A Landau-level droplet of four spin-polarized fermions at L = 25 with Gaussian repulsion: bounds from smaller clusters

Four spin-polarized fermions in the plane are restricted to one Landau level, with orbitals of angular momentum 0, 1, 2, … and total angular momentum L = 25, which leaves 94 states. A pair of relative angular momentum m (odd) has the energy V_m = (3/4)^m, as for a Gaussian potential in the lowest level. Bound the least interaction energy E.

Bounds are rounded outwards (lower ones down, upper ones up), the certificate's constant down, and the first term of each S(x) up. Gaps come from the printed numbers.

The energy is Σ V_m n_m, where n_m ≥ 0 is the mean number of pairs with that m, so conditions on the n_m bound it from below. The m of the 6 pairs sum to 4/2 times the part of L that isn't in the centre of mass, so Σ m n_m ≤ 4·25/2 = 50, a mean m ≤ 25/3. The optimum, on the convex hull of V_m, is n₇ = 2 and n₉ = 4, with V₇ ≈ 0.1335 and V₉ ≈ 0.07508, so E ≥ 2·0.1335 + 4·0.07508 → 0.56.

The guiding-centre structure factor at wave number √x is a mean square. Averaged over directions, that says S(x) = 2 exp(x/2) + Σ n_m L_m(x) ≥ 0, with Laguerre's L_m. With the first term rounded up, that optimum has S(0.4) ≈ 2.45 + 2·(−0.458) + 4·(−0.492) ≈ −0.4. Imposing it at 19 points up to x = 5 gives 0.70, at n₅ ≈ 0.0390, n₇ ≈ 5.15 and n₁₇ ≈ 0.808 (rounded afterwards). The rounded certificate is V_m ≥ 0.4641 − 0.025 m + 0.34 L_m(0.4) for m = 1, 3, …, 25, so E ≥ 6·0.4641 − 0.025·50 − 0.34·2.45 ≥ 0.70.

Clusters give another bound. Let e_k(M) be the least energy of k particles with angular momentum M. Any k of the four have the same energy per pair as the whole, and a mean internal M ≤ 25(k − 1)/3, so the lower convex hull of e_k over all M ≤ 25 bounds that energy. Only M near the mean are listed, but the hull also takes in the others, bounded by diagonalization or by the hull for k − 1.
k = 3, mean M ≤ 50/3: for M = 12 to 21, e₃ ≥ 0.6023, 0.6023, 0.578, 0.4027, 0.4027, 0.4027, 0.2693, 0.2693, 0.2693, 0.1799. The hull rests on M = 15 and 18, so E ≥ (6/3)·[(4/9)·0.4027 + (5/9)·0.2693] ≥ 0.65.

From above, the best single configuration, in the orbitals 1, 7, 8, 9, has n₁, n₃, …, n₁₅ ≈ 0.73, 1.12, 0.52, 1.33, 0.48, 0.36, 0.43, 0.65 and, from all its unrounded n_m, E ≤ 1.40. Diagonalization gives 0.03, 1.24, 0.81, 0.67, 1.11, 0.92, 0.64, 0.39 and E ≤ 0.98.
bound | largest matrix | E ≥ | gap/0.98 | time
pairs | 1 | 0.56 | 43% | –
pairs and S(x) | 1 | 0.70 | 29% | 5 ms
k = 3 | 37 | 0.65 | 34% | 30 ms

For L = 22 to 27, the best of these methods, rerun at each L, put E in [0.89, 1.07], [0.81, 1.07], [0.75, 1.03], [0.70, 0.98], [0.65, 0.80], [0.60, 0.80].